Lowest level of a dodecomino with repulsive walls

· · A B C D E
F G H I J K ·
L · · · · · ·

In the union of these 12 unit squares, a particle has the energy ∫|∇ψ|² + ∮αψ², so that ∂ψ/∂n + αψ = 0 on the boundary. Here α = 5 on every wall. Bound the lowest eigenvalue λ, in the continuum. Also bound s = ∫ψ² over the walls with α = 5, for the normalized ground state.

Bounds are rounded outwards (lower ones down, upper ones up). Gaps and the bounds on s come from the printed numbers.

A constant ψ gives λ ≤ (5×20)/12 = 25/3. Along a straight run of squares, the energy per unit probability is at least the lowest level of an interval with the same length and end coefficients.

direction | runs | length | α at the ends | level ≥
along x | ABCDE | 5 | 5, 5 | 0.338
along x | FGHIJK | 6 | 5, 5 | 0.241
along x | L | 1 | 5, 5 | 5.218
along y | AH, BI, CJ, DK, FL | 2 | 5, 5 | 1.726
along y | E, G | 1 | 5, 5 | 5.218

No square's two runs are cheaper than F's, so slicing gives λ ≥ 1.967.

From above, try a piecewise bilinear ψ with these corner values:

 ·  ·  1  3  4  3  1  0
 0  0  2 12 16 12  2  0
 0  0  1  3  4  3  1  ·
 0  0  ·  ·  ·  ·  ·  ·

Summed over A to L, ∫|∇ψ|² = (430 + 708 + 708 + 430 + 16 + 0 + 16 + 430 + 708 + 708 + 430 + 0)/6 = 764 and ∫ψ² = (928 + 3108 + 3108 + 928 + 28 + 0 + 28 + 928 + 3108 + 3108 + 928 + 0)/36 = 450. The integral of ψ² is 224/3 where α = 5. So λ ≤ 1706/675 ≤ 2.528.

Hersch's method gives each shared edge its own number p, and adds p∫ψ² over that edge to the energy on one side and −p∫ψ² on the other, which changes nothing in total. Each square then separates into intervals with these Robin coefficients at their ends (α at walls), and λ is at least the lowest square's level. The table gives each interval's two coefficients and its ground state, with rounded constants and coordinates measured within the square, and adds up the exact levels, each rounded down.

square | x ends: ground state | y ends: ground state | level ≥
A | (5, −0.529): sin(0.844x + 0.17) | (−0.15, 5): sin(1.21(1−y) + 0.24) | 0.711 + 1.464 = 2.175
B | (0.529, 0.001): cos(0.670x − 0.67) | (0, 5): cos(1.31y) | 0.448 + 1.726 = 2.174
C | (−0.001, 0.533): cos(0.670x + 0.0015) | (0, 5): cos(1.31y) | 0.449 + 1.726 = 2.175
D | (−0.533, 1.796): sin(0.463(1−x) + 0.25) | (0.144, 5): sin(1.40(1−y) + 0.27) | 0.214 + 1.960 = 2.174
E | (−1.796, 5): sinh(1.74(1−x) + 0.36) | (5, 5): sin(2.28y + 0.43) | −3.041 + 5.218 = 2.177
F | (5, −1.393): sinh(1.27x + 0.26) | (1.796, 5): sin(1.95(1−y) + 0.37) | −1.607 + 3.784 = 2.177
G | (1.393, −1.732): cosh(1.74x + 1.1) | (5, 5): sin(2.28y + 0.43) | −3.042 + 5.218 = 2.176
H | (1.732, −0.528): sin(0.454x + 0.26) | (5, 0.15): sin(1.40y + 0.27) | 0.205 + 1.970 = 2.175
I | (0.528, 0.002): cos(0.670x − 0.67) | (5, 0): cos(1.31(1−y)) | 0.449 + 1.726 = 2.175
J | (−0.002, 0.534): cos(0.670x + 0.0030) | (5, 0): cos(1.31(1−y)) | 0.448 + 1.726 = 2.174
K | (−0.534, 5): sin(0.837(1−x) + 0.17) | (5, −0.144): sin(1.21y + 0.24) | 0.700 + 1.474 = 2.174
L | (5, 5): sin(2.28x + 0.43) | (5, −1.796): sinh(1.74y + 0.36) | 5.218 − 3.041 = 2.177

Hence λ ≥ 2.174, set by B, D, J and K. Subdividing tightens this. Each row below uses the optimal p on its grid for the lower bound, and Rayleigh–Ritz with piecewise biquadratic functions for the upper one. Graded parts grow as 1:3:5:… from both ends.

parts per side | numbers p | functions | lower | upper | gap/upper | time
1 | 14 | 69 | 2.175 | 2.193 | 0.82% | 9 ms
2 equal | 76 | 233 | 2.1809 | 2.1869 | 0.27% | 20 ms
4 graded | 344 | 849 | 2.1845 | 2.1862 | 0.078% | 40 ms
8 graded | 1456 | 3233 | 2.18558 | 2.18599 | 0.019% | 0.1 s
16 graded | 5984 | 12609 | 2.18586 | 2.18598 | 0.0055% | 0.5 s

If α = 5 is changed to β, the old ground state shows that the new level is at most 2.18598 + (β − 5)s.

β | lower | upper | hence
2.5 | 1.6974 | 1.6976 | s ≤ 0.196
4.5 | 2.1184 | 2.1187 | s ≤ 0.136
5.5 | 2.2439 | 2.2442 | s ≥ 0.115
7.5 | 2.4144 | 2.4147 | s ≥ 0.0913

The best biquadratic trial state has s = 0.125, with 44.2% along the bottom of GHIJK, 44.1% along the top of ABCDE, 4.4% along the left of A, 4.3% along the right of K and 3.0% along the other six.